Two fermions and an impurity in a one-dimensional trap

Two identical fermions A of mass 1 and an atom B of mass 6 move on a continuous line, each in a harmonic trap with ħ = ω = 1. Pairs repel by gδ(x − x′), with g(AB) = 5. E is the third level of odd parity of the internal motion, without the centre of mass's ½.

Bounds are rounded outwards (lower ones down, upper ones up). Gaps come from the printed numbers.

In mass-scaled coordinates this is a plane oscillator, where a pair of reduced mass μ makes a δ line of strength γ = g√μ: 5√(6/7) = 4.6291 for AB. Each ordering fills a wedge of angle φ, with cos²φ = (1/2) × (6/7)/1² = 3/7 (49.107°) for AAB and cos²φ = (6/7) × (6/7)/6² = 1/49 (81.787°) for ABA. Free levels are 2, 4, 4, 6, 6, 6, 8, 8, …, and hard cores on all three pairs give 3 + 180°/81.787° in ABA, so 4 ≤ E ≤ 5.201.

In the free states with (2, 1) and (0, 3) quanta along and across AA, √π V = 2 × 4.6291 × [[116/343, 0.1818], [0.1818, 118/343]] ≈ [[3.131, 1.683], [1.683, 3.185]], with eigenvalues 1.475 and 4.841, so first order estimates 4 + 4.841/√π = 6.731, beyond even the hard-core value.

Weinstein weakens each line by letting it act on only n Hermite modes. With G their free resolvent, each negative eigenvalue of 1/γ + G(ε) is a level lifted above ε. Take ε = 4.57 and the mode x exp(−x²/2), which leaves 3.07 for the motion across. On one line G = Γ(−1.285)/2Γ(−0.785) = −0.3213. Between lines whose directions differ by θ, √π G = Σⱼ C(2j, j) 4⁻ʲ cos²ʲ⁻¹θ (cos²θ − 2j sin²θ)/(2j + 2 − ε):
AB and the other AB, θ = 180° − 81.787°: −√(1/49) × [−1/2.57 + (95/98)/0.57 − (573/19208)/1.43 − 0.000762/3.43 − 1.82×10⁻⁵/5.43 + …], so the whole series gives G = −0.1040.
On the normalized difference of the AB modes, 1/γ + G = 0.2160 − 0.3213 + 0.1040 ≈ −0.0013. Of three free levels under 4.57, two can stay, so E ≥ 4.57. At 4.62, 0.039 lifts zero of three, too few.

Rayleigh–Ritz with polynomials in each wedge's polar coordinates gives upper bounds. Gaps are relative to the shift from 4, about 0.896.
n | trial functions | lower | upper | gap | time
1 | hard cores | 4.57 | 5.21 | 71% | 20 ms
2 | hard cores | 4.89 | 5.21 | 36% | 30 ms
4 | 40 | 4.89535 | 4.89567 | 0.036% | 30 ms
8 | 84 | 4.895598 | 4.895637 | 0.0044% | 40 ms
16 | 180 | 4.8956298 | 4.8956359 | 0.00068% | 70 ms
32 | 288 | 4.8956347 | 4.8956359 | 0.00013% | 0.11 s
So 4.8956347 ≤ E ≤ 4.8956359.

The same methods enclose the other low levels of this symmetry.
level | free | bounds (lower at n = 8) | all cores hard
lowest | 2 | [2.942471, 2.942482] | 1 + 180°/81.787° ≈ 3.201 in ABA
second | 4 | [4.442407, 4.442410] | 1 + 180°/49.107° ≈ 4.665 in AAB
fourth | 6 | [6.411286, 6.411297] | 3 + 180°/49.107° ≈ 6.665 in AAB
fifth | 6 | [6.857433, 6.857519] | 5 + 180°/81.787° ≈ 7.201 in ABA
sixth | 6 | [7.143336, 7.143337] | 1 + 540°/81.787° ≈ 7.603 in ABA

Scaling all couplings:
g(AB) | lower at n = 16 | upper
0.5 | 4.2314578 | 4.2314580
2.5 | 4.6898573 | 4.6898598
10 | 5.036984 | 5.036996
50 | 5.167021 | 5.167039